Anisotropic two-mode Rabi model with a Stark term: which of two sectors lies lower

A doublet (σz = ±1, σ₊ = σ₋† = |↑⟩⟨↓|) couples to untruncated oscillators a and b. In units of a's quantum,
H = a†a + 1.25b†b + 0.5σz + 0.5σz a†a + 0.4(abσ₊ + a†b†σ₋) + 0.2(a†b†σ₊ + abσ₋).
E₁ is the lowest energy among the states that H connects to |0,0,↓⟩ (no quanta in a, none in b), and E₂ the same for |1,0,↓⟩. Enclose E₂ − E₁.

Bounds are rounded outwards (lower ones down, upper ones up), and pivots are rounded down. Gaps come from the printed numbers.

First sector. abσ₊ annihilates |0,0,↓⟩, and a†b†σ₊ and a†b†σ₋ alternately generate |0,0,↓⟩, |1,1,↑⟩, |2,2,↓⟩, |3,3,↑⟩, |4,4,↓⟩, …. In this chain d(n) = ⟨n|H|n⟩ and β(n) = ⟨n−1|H|n⟩², counting sites from 0.
|2j,2j,↓⟩: d(2j) = 2j + 1.25(2j) − 0.5 − 0.5(2j) = 3.5j − 0.5, β(2j) = 0.16(2j)².
|2j+1,2j+1,↑⟩: d(2j+1) = (2j+1) + 1.25(2j+1) + 0.5 + 0.5(2j+1) = 5.5j + 3.25, β(2j+1) = 0.04(2j+1)².
Thus d = −0.5, 3.25, 3, 8.75, 6.5, 14.25, 10, 19.75, … and β = 0, 0.04, 0.64, 0.36, 2.56, 1, 5.76, 1.96, ….

Second sector. abσ₊ annihilates |1,0,↓⟩, and a†b†σ₊ and a†b†σ₋ alternately generate |1,0,↓⟩, |2,1,↑⟩, |3,2,↓⟩, |4,3,↑⟩, |5,4,↓⟩, ….
|2j+1,2j,↓⟩: d(2j) = (2j+1) + 1.25(2j) − 0.5 − 0.5(2j+1) = 3.5j, β(2j) = 0.16(2j+1)(2j).
|2j+2,2j+1,↑⟩: d(2j+1) = (2j+2) + 1.25(2j+1) + 0.5 + 0.5(2j+2) = 5.5j + 4.75, β(2j+1) = 0.04(2j+2)(2j+1).
Thus d = 0, 4.75, 3.5, 10.25, 7, 15.75, 10.5, 21.25, … and β = 0, 0.08, 0.96, 0.48, 3.2, 1.2, 6.72, 2.24, ….

In the first sector, ψ = (20, −1) has Σψ² = 401 and Σdψ² = −200 + 3.25 = −196.75, and the links subtract 2(20√0.04) ≥ 8, so ⟨H⟩ ≤ (−196.75 − 8)/401 ≤ −0.51. For any weight q > 0, a link can lower the energy by at most qψ(n)² + (β/q)ψ(n−1)², by a completed square. So H ≥ diag R, with R(n) = d(n) − q(n) − β(n+1)/q(n+1) and q(0) = 0. In the second sector, q(2j) = 2j+1 and q(2j+1) = 2j+2 give, for n ≥ 1,
R(2j) = 3.5j − (2j+1) − 0.04(2j+1) = 1.42j − 1.04,
R(2j+1) = 5.5j + 4.75 − (2j+2) − 0.16(2j+2) = 3.18j + 2.43.
Beyond site 3, R(n) ≥ R(4) = 1.8 ≥ x = −0.019, so there the pivots of H − x, eliminated inwards by p(n) = d(n) − x − β(n+1)/p(n+1), are at least q(n). From q(4) = 5, rounding down:
p(3): 10.269 − 3.2/5 → 9.629
p(2): 3.519 − 0.48/9.629 → 3.469
p(1): 4.769 − 0.96/3.469 → 4.492
p(0): 0.019 − 0.08/4.492 → 0.001
All are positive, so E₂ ≥ −0.019 > −0.51 ≥ E₁.

Conversely, for E₂, ψ = (20, −1) has Σψ² = 401 and Σdψ² = 4.75 = 4.75, and the links subtract 2(20√0.08) ≥ 11.31, so ⟨H⟩ ≤ (4.75 − 11.31)/401 ≤ −0.016. For E₁, q(2j) = 1.6(2j) and q(2j+1) = 1.6(2j+1) give
R(2j) = 3.5j − 0.5 − 1.6(2j) − 0.025(2j+1) = 0.25j − 0.525,
R(2j+1) = 5.5j + 3.25 − 1.6(2j+1) − 0.1(2j+2) = 2.1j + 1.45.
Beyond site 3, R(n) ≥ R(4) = −0.025 ≥ x = −0.513, and from q(4) = 6.4:
p(3): 9.263 − 2.56/6.4 → 8.863
p(2): 3.513 − 0.36/8.863 → 3.472
p(1): 3.763 − 0.64/3.472 → 3.578
p(0): 0.013 − 0.04/3.578 → 0.001
Hence 0.491 ≤ E₂ − E₁ ≤ −0.016 + 0.513 = 0.497.

With more digits, and the two gaps' sum relative to the splitting of about 0.493:
last site kept | E₁ | E₂ | both gaps/splitting | decided | time
1 | [−0.51124, −0.51063] | [−0.0180, −0.0167] | 0.0039 | yes | 6 ms
2 | [−0.511190, −0.511176] | [−0.017837, −0.017797] | 1.1e-4 | yes | 6 ms
3 | [−0.51118326, −0.51118296] | [−0.01781344, −0.01781245] | 2.6e-6 | yes | 6 ms
So 0.4933695 ≤ E₂ − E₁ ≤ 0.4933709 from the last row, against 0.5 without the coupling. The last row's upper states have ⟨a†a⟩ ≈ 0.00345, ⟨b†b⟩ ≈ 0.00345 and ⟨σz⟩ ≈ −0.994, against ⟨a†a⟩ ≈ 1.00, ⟨b†b⟩ ≈ 0.00458 and ⟨σz⟩ ≈ −0.992 (uncertified).

With the couplings scaled by λ:
λ | E₂ − E₁
0.25 | [0.499, 0.500]
0.5 | [0.498, 0.499]
0.75 | [0.496, 0.497]
1 | [0.493, 0.494]
1.25 | [0.489, 0.490]
1.5 | [0.483, 0.484]
2 | [0.465, 0.466]